A sum of squares for spinless fermions on a bow tie

The c are fermion operators, and n = c†c. There are N particles. Enclose the lowest eigenvalue E₀ of
  (a) H = 2n₁n₂ + 4n₁n₃ + 4n₂n₃ + 4n₃n₄ + 4n₃n₅ + 2n₄n₅ − (2c†₁c₂ + c†₁c₃ + c†₂c₃ + c†₃c₄ + c†₃c₅ + 2c†₄c₅ + h.c.); N = 3
  (b) H = 3n₁n₂ + 2n₁n₃ + 2n₂n₃ + 2n₃n₄ + 2n₃n₅ + 3n₄n₅ − (3c†₁c₂ + c†₁c₃ + c†₂c₃ + c†₃c₄ + c†₃c₅ + 3c†₄c₅ + h.c.); N = 3

Bounds are rounded outwards (lower ones down, upper ones up). Unless stated otherwise, percentages come from the rounded numbers as printed.

(a) The aim is to write the energy as a constant plus squares A†A, whose means cannot be negative. H is unchanged by complex conjugation and the site permutations (1 4 2 5) and (1 2). Average the ground state over the group that these generate, and write ≃ between operators that then have equal means. Then H ≃ −8c†₁c₂ − 8c†₁c₃ + 4n₁n₂ + 16n₁n₃. Take
  A₁ = 4c†₅ − 3n₃c†₅ − 4n₄c†₅
    A₁†A₁ = 16 − 15n₃ − 16n₄ − 16n₅ + 24n₃n₄ + 15n₃n₅ + 16n₄n₅ − 24n₃n₄n₅ ≃ 16 − 32n₁ − 15n₃ + 16n₁n₂ + 39n₁n₃ − 24n₁n₂n₃
  A₂ = 2c†₃ + 4c†₄ + 4c†₅ − n₂c†₃
    A₂†A₂ = 36 − 3n₂ − 4n₃ − 16n₄ − 16n₅ + 3n₂n₃ − (8c†₃c₄ + 8c†₃c₅ + 16c†₄c₅ − 4n₂c†₃c₄ − 4n₂c†₃c₅ + h.c.) ≃ 36 − 35n₁ − 4n₃ − 32c†₁c₂ − 32c†₁c₃ + 3n₁n₃ + 16n₁c†₃c₄
  A₃ = c†₃c₅ − 3n₁n₃ − 2n₂n₃
    A₃†A₃ = n₅ + 9n₁n₃ + 4n₂n₃ − n₃n₅ + 12n₁n₂n₃ − (3n₁c†₃c₅ + 2n₂c†₃c₅ + h.c.) ≃ n₁ + 12n₁n₃ − 10n₁c†₃c₄ + 12n₁n₂n₃
  (Σn − 3) ≃ −3 + 4n₁ + n₃, whose mean is 0
Let W = 5A₁†A₁ + 5A₂†A₂ + 8A₃†A₃ + 82(Σn − 3), and compare it with the energy term by term:
operator | coefficient in W | in 20H
c†₁c₂ | 5·(−32) = −160 | −160
c†₁c₃ | 5·(−32) = −160 | −160
n₁n₂ | 5·16 = 80 | 80
n₁n₃ | 5·39 + 5·3 + 8·12 = 306 | 320
n₃ | 5·(−15) + 5·(−4) + 82 = −13 | 0
n₁n₂n₃ | 5·(−24) + 8·12 = −24 | 0
n₁ | 5·(−32) + 5·(−35) + 8 + 82·4 = 1 | 0
n₁c†₃c₄ | 5·16 + 8·(−10) = 0 | 0
1 | 5·16 + 5·36 + 82·(−3) = 14 | 0
So 20H ≃ W − 14 − n₁ + 13n₃ + 14n₁n₃ + 24n₁n₂n₃. As ⟨W⟩ ≥ 0 and products of n's have means in [0, 1] and the other terms in [−½, ½], E₀ ≥ (−14 − 1)/20 = −3/4 = −0.75.

For an upper bound, fill the orthogonal orbitals (2, 2, 1, 2, 2), (−1, −1, 0, 1, 1) and (1, −1, 0, 4, −4). Then γᵢⱼ = ⟨c†ᵢcⱼ⟩ is the sum of vᵢvⱼ/|v|² over the orbitals v, so γ₁₁ = γ₂₂ = 35/68, γ₃₃ = 1/17, γ₄₄ = γ₅₅ = 65/68, γ₁₂ = 31/68, γ₁₃ = γ₂₃ = γ₃₄ = γ₃₅ = 2/17, γ₄₅ = 1/68. By Wick's theorem, ⟨nᵢnⱼ⟩ = γᵢᵢγⱼⱼ − γᵢⱼ², so ⟨n₁n₂⟩ = 33/578, ⟨n₁n₃⟩ = ⟨n₂n₃⟩ = 19/1156, ⟨n₃n₄⟩ = ⟨n₃n₅⟩ = 49/1156, ⟨n₄n₅⟩ = 264/289. This gives −4·(31/68) − 8·(2/17) − 4·(1/68) = −48/17 from the hopping and 2·(33/578) + 8·(19/1156) + 8·(49/1156) + 2·(264/289) = 41/17 from the interaction. So ⟨H⟩ = −7/17 ≤ −0.4117.

Hence −0.75 ≤ E₀ ≤ −0.4117, a gap of 12% of the energy that the trial state gains by hopping (2.824). Numerically (uncertified) E₀ ≈ −0.4290, so the lower bound has 95% of the slack. Of the unrounded lower bound's slack in the ground state, in shares rounded to add up, the squares in turn hold 10%, 23%, 46%, and the leftover terms 21%.

(b) Average as before. Then H ≃ −12c†₁c₂ − 8c†₁c₃ + 6n₁n₂ + 8n₁n₃. Take
  A₁ = 3c†₁ + 3c†₂ + c†₃
    A₁†A₁ = 19 − 9n₁ − 9n₂ − n₃ − (9c†₁c₂ + 3c†₁c₃ + 3c†₂c₃ + h.c.) ≃ 19 − 18n₁ − n₃ − 18c†₁c₂ − 12c†₁c₃
  A₂ = 9c†₁ − 5n₂c†₁ − 4n₃c†₁
    A₂†A₂ = 81 − 81n₁ − 65n₂ − 56n₃ + 65n₁n₂ + 56n₁n₃ + 40n₂n₃ − 40n₁n₂n₃ ≃ 81 − 146n₁ − 56n₃ + 65n₁n₂ + 96n₁n₃ − 40n₁n₂n₃
  (Σn − 3) ≃ −3 + 4n₁ + n₃, whose mean is 0
Let W = 16A₁†A₁ + 2A₂†A₂ + 145(Σn − 3):
operator | in W | in 24H
c†₁c₂ | 16·(−18) = −288 | −288
c†₁c₃ | 16·(−12) = −192 | −192
n₁n₂ | 2·65 = 130 | 144
n₁n₃ | 2·96 = 192 | 192
n₁ | 16·(−18) + 2·(−146) + 145·4 = 0 | 0
n₃ | 16·(−1) + 2·(−56) + 145 = 17 | 0
n₁n₂n₃ | 2·(−40) = −80 | 0
1 | 16·19 + 2·81 + 145·(−3) = 31 | 0
So 24H ≃ W − 31 − 17n₃ + 14n₁n₂ + 80n₁n₂n₃. Thus E₀ ≥ (−31 − 17)/24 = −2.

For an upper bound, take the state (unnormalized; a ket lists its sites' occupations, and its own creation operators stand in the order of those sites):
  |10110⟩ + |10101⟩ + |01110⟩ + |01101⟩ on sites 1, 2, 3, 4 and 5, with ⟨c†₁c₂⟩ = ⟨c†₄c₅⟩ = ⟨n₁n₃⟩ = ⟨n₂n₃⟩ = ⟨n₃n₄⟩ = ⟨n₃n₅⟩ = 1/2, ⟨c†₁c₃⟩ = ⟨c†₂c₃⟩ = ⟨c†₃c₄⟩ = ⟨c†₃c₅⟩ = ⟨n₁n₂⟩ = ⟨n₄n₅⟩ = 0
This gives −12·(1/2) = −6 from the hopping and 8·(1/2) = 4 from the interaction. So ⟨H⟩ = −2. The bounds meet, so E₀ = −2.